Cutting an acyclic C₁₄H₁₆ non-Kekulé diradical into fragments: lower bounds in the Hubbard model

The molecule is C₁₄H₁₆, with the SMILES [CH2]C=CC(C=CC=C)=CC(=C)C([CH2])=C. Its 14 carbons, numbered in that order, have one π orbital each, and the 13 bonds are 1–2–…–8, 9–10–11, 12–13, 4–9, 10–12 and 12–14. The Hamiltonian is H = −t Σ hᵢⱼ + U Σ nᵢ↑nᵢ↓, where hᵢⱼ = Σσ (c†ᵢσ cⱼσ + h.c.) hops along a bond. Here t = 1 and U = 3, so energies are in units of t.

We bound E₀, the lowest energy of this finite lattice model with 14 π electrons, using interacting pieces of at most six atoms.

Bounds are rounded outwards (lower ones down, upper ones up), unless marked “about”. Gaps and percentages come from the printed numbers.

From above, the best determinant found, which breaks spin symmetry with |n↑ − n↓| up to 0.82, gives −7.609 and a matrix-product state of bond dimension 200 gives E₀ ≤ −8.837, with a hopping energy of −13.8. For a lower bound, put xᵢ = nᵢ − 1 and qᵢ = xᵢ²/2. Since Σxᵢ = 0, the on-site terms equal 3Σqᵢ. If H is cut into pieces, E₀ is at least the sum of their lowest eigenvalues, each taken over all electron numbers N and spins S (Anderson's bound).

Start with the bonds. Each term is shared equally among those of the 13 pieces that contain it. Like pieces share a row.

piece | how many | N, S | energy ≥
−h₁₂ + 3q₁ + (3/2)q₂ | 2 | 2, 0 | −1.16970
−h₂₃ + (3/2)(q₂ + q₃) | 3 | 2, 0 | −1.38601
−h₃₄ + (3/2)q₃ + q₄ | 4 | 2, 0 | −1.47039
−h₁₀,₁₁ + q₁₀ + 3q₁₁ | 3 | 2, 0 | −1.23607
−h₁₀,₁₂ + q₁₀ + q₁₂ | 1 | 2, 0 | −1.56156

So E₀ ≥ −2×1.16970 − 3×1.38601 − 4×1.47039 − 3×1.23607 − 1.56156 = −17.64876. The pieces' ground states disagree: ⟨q₁₀⟩ is 0.138 in {10, 11} but 0.189 in {10, 12} (the symmetry-averaged trial state has 0.151). Moving a little of a term to the piece where it contributes the higher energy raises the sum.

The next table tunes the shares, then adds a free-electron piece that spans the whole graph (its minimum is −Σ|one-electron levels|), and then lets overlapping pieces trade terms Sᵢ·Sⱼ, xᵢxⱼ and longer hops that cancel in the sum. A piece that lies inside a larger one is dropped.

pieces | how many | atoms in each | equal | tuned | free piece | trades | gap/hopping energy | seconds
bonds | 13 | 2 | −17.649 | −17.541 | −13.425 | −13.425 | 33% | 2.4
stars (an atom and its neighbours) | 9 | 3–4 | −10.972 | −9.775 | −9.775 | −9.667 | 6.0% | 3.0
connected triples | 15 | 3 | −11.972 | −11.022 | −10.777 | −10.721 | 14% | 4.8
connected sets of four | 18 | 4 | −12.125 | −9.584 | −9.584 | −9.363 | 3.8% | 12
bonds with all their neighbours | 8 | 4–6 | −10.855 | −9.429 | −9.429 | −9.210 | 2.7% | 12

For the bonds with all their neighbours, the three steps remove 71%, 0% and 11% of the equal shares' gap. Without the free piece, the tuned bonds do worse than simply dropping U, which gives about −16.19.

Here is a whole certificate on the bonds with all their neighbours, with the shares from the column “tuned” rounded. One piece is left with no terms. A piece's slack is its mean in the trial state less its bound.

piece | copies | N, S | energy ≥ | slack
−(h₁₂ + h₂₃) − 0.3h₃₄ + 3(q₁ + q₂) + 2.5q₃ − 0.3q₄ | 1 | 4, 0 | −1.761 | 0.092
−0.5(h₃₄ + h₄₉) − 0.75h₄₅ − 0.4h₅₆ + 0.4q₃ + 2.55q₄ + 2.6q₅ + 0.1q₆ + 0.45q₉ | 1 | 5, 1/2 | −1.513 | 0.206
−0.2h₃₄ − 0.15h₄₅ − 0.25h₄₉ − 0.05h₉,₁₀ + 0.1q₃ + 0.8q₄ + 0.05q₅ + 0.55q₉ − 0.05q₁₀ | 1 | 5, 1/2 | −0.492 | 0.067
−0.1h₄₅ − 0.3h₅₆ − 0.15h₆₇ − 0.05q₄ + 0.8q₅ + 0.7q₆ + 0.15q₇ | 1 | 4, 0 | −0.461 | 0.062
−0.25h₄₉ − 0.75h₉,₁₀ − 0.7h₁₀,₁₁ − 0.3h₁₀,₁₂ + 2.15q₉ + 1.9q₁₀ + 2.3q₁₁ − 0.05q₁₂ | 1 | 5, 1/2 | −1.396 | 0.119
−0.3h₅₆ − 0.85h₆₇ − h₇₈ − 0.45q₅ + 2.2q₆ + 2.85q₇ + 3q₈ | 1 | 3, 1/2 or 5, 1/2 | −1.691 | 0.045
−0.2h₉,₁₀ − 0.3h₁₀,₁₁ − 0.7h₁₀,₁₂ − (h₁₂,₁₃ + h₁₂,₁₄) − 0.15q₉ + 1.15q₁₀ + 0.7q₁₁ + 3.05q₁₂ + 3(q₁₃ + q₁₄) | 1 | 5, 1/2 or 7, 1/2 | −2.149 | 0.034

So E₀ ≥ −1.761 − 1.513 − 0.492 − 0.461 − 1.396 − 1.691 − 2.149 = −9.463. The slacks add up to 0.625, which is this certificate's gap up to rounding, and 33% of that lies in the piece on {3, 4, 5, 6, 9}. The best entry in the table of all the cuts gives −9.210 ≤ E₀ ≤ −8.837.